Ground state of 5 logarithmic charges on the real line beside 1 fixed charge

5 classical unit charges move on the real line, with the pair energy −ln|x − x′|. Each also has the energy U(x) = x²/2 − (3/2)x − (3/2) ln|x|, from a displaced harmonic trap and a charge 3/2 fixed at 0. Find the lowest energy E₀, and how many charges lie on each side of 0.

Bounds, including the cost of any other n, are rounded outwards (lower ones down, upper ones up). Gaps come from the printed bounds.

With the order fixed, and the number n of charges left of 0, every term is convex, so the energy lies above its tangent plane and a stationary point is that sector's minimum. Following Stieltjes, let y = Π(x − x_i). The force on x_i from the other mobile charges is y″/(2y′), and must equal U′ = x − 3/2 − (3/2)/x. So xy″ + (−2x² + 3x + 3)y′ vanishes at all 5 zeros of y, and is a multiple of y. The leading power fixes the factor as −10x + λ, with λ still free.

Moving −10xy to the left leaves a tridiagonal eigenvalue problem for λ:
1 ↦ 10x
x ↦ 8x² + 3x + 3
x² ↦ 6x³ + 6x² + 8x
x³ ↦ 4x⁴ + 9x³ + 15x²
x⁴ ↦ 2x⁵ + 12x⁴ + 24x³
x⁵ ↦ 15x⁵ + 35x⁴
The leading minors of λ minus this matrix, by the three-term recursion, are
λ
λ² − 3λ − 30
λ³ − 9λ² − 76λ + 180
λ⁴ − 18λ³ − 85λ² + 1134λ + 1080
λ⁵ − 30λ⁴ + 35λ³ + 3018λ² − 5232λ − 30240
λ⁶ − 45λ⁵ + 415λ⁴ + 3753λ³ − 44552λ² − 31140λ + 378000

The last has 6 real roots. Each gives a y with a different n, as isolating its zeros in interval arithmetic shows, so every sector is covered. Σx and E use the unrounded zeros.
λ | Σx | zeros | n | E, at least
−8.823 | 11.912 | 0.77, 1.53, 2.319, 3.161, 4.13 | 0 | −9.3911
−3.052 | 9.026 | −1.088, 1.168, 2.048, 2.944, 3.953 | 1 | −10.118619
3.049 | 5.975 | −1.47, −0.634, 1.669, 2.67, 3.74 | 2 | −8.1823
9.932 | 2.534 | −1.778, −0.99, −0.405, 2.257, 3.45 | 3 | −3.4860
17.673 | −1.336 | −2.053, −1.293, −0.713, −0.281, 3.003 | 4 | 4.2510
26.221 | −5.611 | −2.306, −1.565, −0.992, −0.54, −0.208 | 5 | 15.4098
Each sector attains its E, so −10.118619 ≤ E₀ ≤ −10.118618, with n = 1. Any other n costs at least 0.72 more. For n = 1, y ≈ x⁵ − 9.026x⁴ + 25.22x³ − 14.55x² − 30.82x + 30.29.

Cluster bounds, for comparison. Averaging over all subsets of m charges, E is 20/(m(m − 1)) times the mean energy of a subset in the weaker field tU, with t = (m − 1)/4. The same equation gives a subset's minimum. The last column is the gap per pair, relative to the unit coupling.
m | t | best positions | minimum | factor | lower bound | gap
2 | 1/4 | 1.151, 3.572 | −1.42497 | 10 | −14.250 | 41%
3 | 1/2 | −1.053, 1.835, 3.536 | −3.55037 | 10/3 | −11.835 | 17%
4 | 3/4 | −1.076, 1.397, 2.547, 3.794 | −6.51907 | 5/3 | −10.866 | 7.5%